Kerr modes with hopping on an infinite chain of period three

The a are boson annihilation operators, with no limit on the numbers n = a†a. H is the sum of h over all shifts of the site numbers by multiples of 3. Enclose the ground-state energy per cell, e₀, for
  (a) h = −4a₁†a₁ − 4a₂†a₂ − 4a₃†a₃ + a₁†²a₁² + 2a₂†²a₂² + 2a₃†²a₃² − (3a₁ + 6a₂ + 3a₃ + 4a₂†a₁ + 4a₃†a₂ + 3a₄†a₃ + h.c.)
  (b) h = −8a₁†a₁ + 4a₂†a₂ + a₃†a₃ + 2a₁†²a₁² + 2a₂†²a₂² + 2a₃†²a₃² − (3a₁ + 3a₃ + 6a₂†a₁ + 2a₃†a₂ + 6a₄†a₃ + h.c.)
  (c) h = a₁†a₁ + 6a₂†a₂ − 4a₃†a₃ + 2a₁†²a₁² + 3a₂†²a₂² + 2a₃†²a₃² − (3a₁ + 3a₂ + 8a₃ + a₂†a₁ + 2a₃†a₂ + a₄†a₃ + h.c.)
  (d) h = −4a₁†a₁ + a₂†a₂ − 4a₃†a₃ + a₁†²a₁² + a₂†²a₂² + 2a₃†²a₃² − (12a₁ + 12a₂ + 12a₃ + 2a₂†a₁ + 3a₃†a₂ + 4a₄†a₃ + h.c.)

Bounds are rounded outwards (lower ones down, upper ones up). Percentages come from the rounded numbers as printed.

(a) With |A|² = A†A, put each term that changes the n's into a square:
  (1/5)|4a₁ − 5a₂|² = (16/5)a₁†a₁ + 5a₂†a₂ − (4a₂†a₁ + h.c.)
  4|a₂ − a₃|² = 4a₂†a₂ + 4a₃†a₃ − (4a₃†a₂ + h.c.)
  (1/4)|4a₃ − 3a₄|² = 4a₃†a₃ + (9/4)a₄†a₄ − (3a₄†a₃ + h.c.)
  (3/10)|−5 + 2a₁|² = 15/2 + (6/5)a₁†a₁ − (3a₁ + h.c.)
  3|−2 + a₂|² = 12 + 3a₂†a₂ − (6a₂ + h.c.)
  (3/2)|−2 + a₃|² = 6 + (3/2)a₃†a₃ − (3a₃ + h.c.)
Since a†²a² = n(n − 1), what is left, up to shifts, is −51/2 and a function of each whole number n:
  n₁(n₁ − 1) − (213/20)n₁ ≥ −339/10, at n₁ = 6
  2n₂(n₂ − 1) − 16n₂ ≥ −40, at n₂ = 4
  2n₃(n₃ − 1) − (27/2)n₃ ≥ −30, at n₃ = 4
The squares are nonnegative, so adding all this gives e₀ ≥ −647/5 = −129.4.

For an upper bound, take coherent states with α = (2.5, 2, 2) in every cell, which replace each a and a† by its α. Then ⟨h⟩ = −4·6.25 − 4·4 − 4·4 + 39.0625 + 2·16 + 2·16 − 6·2.5 − 12·2 − 6·2 − 8·5 − 8·4 − 6·5 = −106.9375.

Hence −129.4 ≤ e₀ ≤ −106.9375, a gap of 21% of the trial energy's depth below the vacuum (at 0).

(b) Take
  |2a₁ − 3a₂|² = 4a₁†a₁ + 9a₂†a₂ − (6a₂†a₁ + h.c.)
  (1/6)|4a₂ − 3a₃|² = (8/3)a₂†a₂ + (3/2)a₃†a₃ − (2a₃†a₂ + h.c.)
  (1/2)|4a₃ − 3a₄|² = 8a₃†a₃ + (9/2)a₄†a₄ − (6a₄†a₃ + h.c.)
  (3/2)|−2 + a₁|² = 6 + (3/2)a₁†a₁ − (3a₁ + h.c.)
  (3/2)|−2 + a₃|² = 6 + (3/2)a₃†a₃ − (3a₃ + h.c.)
What is left, up to shifts, is −12 and
  2n₁(n₁ − 1) − 18n₁ ≥ −50, at n₁ = 5
  2n₂(n₂ − 1) − (23/3)n₂ ≥ −34/3, at n₂ = 2
  2n₃(n₃ − 1) − 10n₃ ≥ −18, at n₃ = 3
So e₀ ≥ −274/3 ≥ −91.3334.

For an upper bound, take coherent states with α = (2.2, 1.4, 1.6) in every cell. Then ⟨h⟩ = −8·4.84 + 4·1.96 + 2.56 + 2·23.4256 + 2·3.8416 + 2·6.5536 − 6·2.2 − 6·1.6 − 12·3.08 − 4·2.24 − 12·3.52 = −71.6384.

Hence −91.3334 ≤ e₀ ≤ −71.6384, a gap of 27% of the trial energy's depth below the vacuum (at 0).

(c) Take
  |a₁ − a₂|² = a₁†a₁ + a₂†a₂ − (a₂†a₁ + h.c.)
  |2a₂ − a₃|² = 4a₂†a₂ + a₃†a₃ − (2a₃†a₂ + h.c.)
  (1/6)|2a₃ − 3a₄|² = (2/3)a₃†a₃ + (3/2)a₄†a₄ − (a₄†a₃ + h.c.)
  (3/20)|−5 + 4a₁|² = 15/4 + (12/5)a₁†a₁ − (3a₁ + h.c.)
  3|−1 + a₂|² = 3 + 3a₂†a₂ − (3a₂ + h.c.)
  (8/15)|−5 + 3a₃|² = 40/3 + (24/5)a₃†a₃ − (8a₃ + h.c.)
What is left, up to shifts, is −241/12 and
  2n₁(n₁ − 1) − (39/10)n₁ ≥ −39/10, at n₁ = 1
  3n₂(n₂ − 1) − 2n₂ ≥ −2, at n₂ = 1
  2n₃(n₃ − 1) − (157/15)n₃ ≥ −97/5, at n₃ = 3
So e₀ ≥ −2723/60 ≥ −45.3834.

For an upper bound, take coherent states with α = (1, 0.8, 1.6) in every cell. Then ⟨h⟩ = 1 + 6·0.64 − 4·2.56 + 2 + 3·0.4096 + 2·6.5536 − 6 − 6·0.8 − 16·1.6 − 2·0.8 − 4·1.28 − 2·1.6 = −35.384.

Hence −45.3834 ≤ e₀ ≤ −35.384, a gap of 28% of the trial energy's depth below the vacuum (at 0).

(d) Take
  2|a₁ − a₂|² = 2a₁†a₁ + 2a₂†a₂ − (2a₂†a₁ + h.c.)
  3|a₂ − a₃|² = 3a₂†a₂ + 3a₃†a₃ − (3a₃†a₂ + h.c.)
  (1/3)|4a₃ − 3a₄|² = (16/3)a₃†a₃ + 3a₄†a₄ − (4a₄†a₃ + h.c.)
  (6/5)|−5 + 2a₁|² = 30 + (24/5)a₁†a₁ − (12a₁ + h.c.)
  6|−2 + a₂|² = 24 + 6a₂†a₂ − (12a₂ + h.c.)
  6|−2 + a₃|² = 24 + 6a₃†a₃ − (12a₃ + h.c.)
What is left, up to shifts, is −78 and
  n₁(n₁ − 1) − (69/5)n₁ ≥ −273/5, at n₁ = 7
  n₂(n₂ − 1) − 10n₂ ≥ −30, at n₂ = 5
  2n₃(n₃ − 1) − (55/3)n₃ ≥ −155/3, at n₃ = 5
So e₀ ≥ −3214/15 ≥ −214.2667.

For an upper bound, take coherent states with α = (2.5, 2, 2) in every cell. Then ⟨h⟩ = −4·6.25 + 4 − 4·4 + 39.0625 + 16 + 2·16 − 24·2.5 − 24·2 − 24·2 − 4·5 − 6·4 − 8·5 = −189.9375.

Hence −214.2667 ≤ e₀ ≤ −189.9375, a gap of 13% of the trial energy's depth below the vacuum (at 0).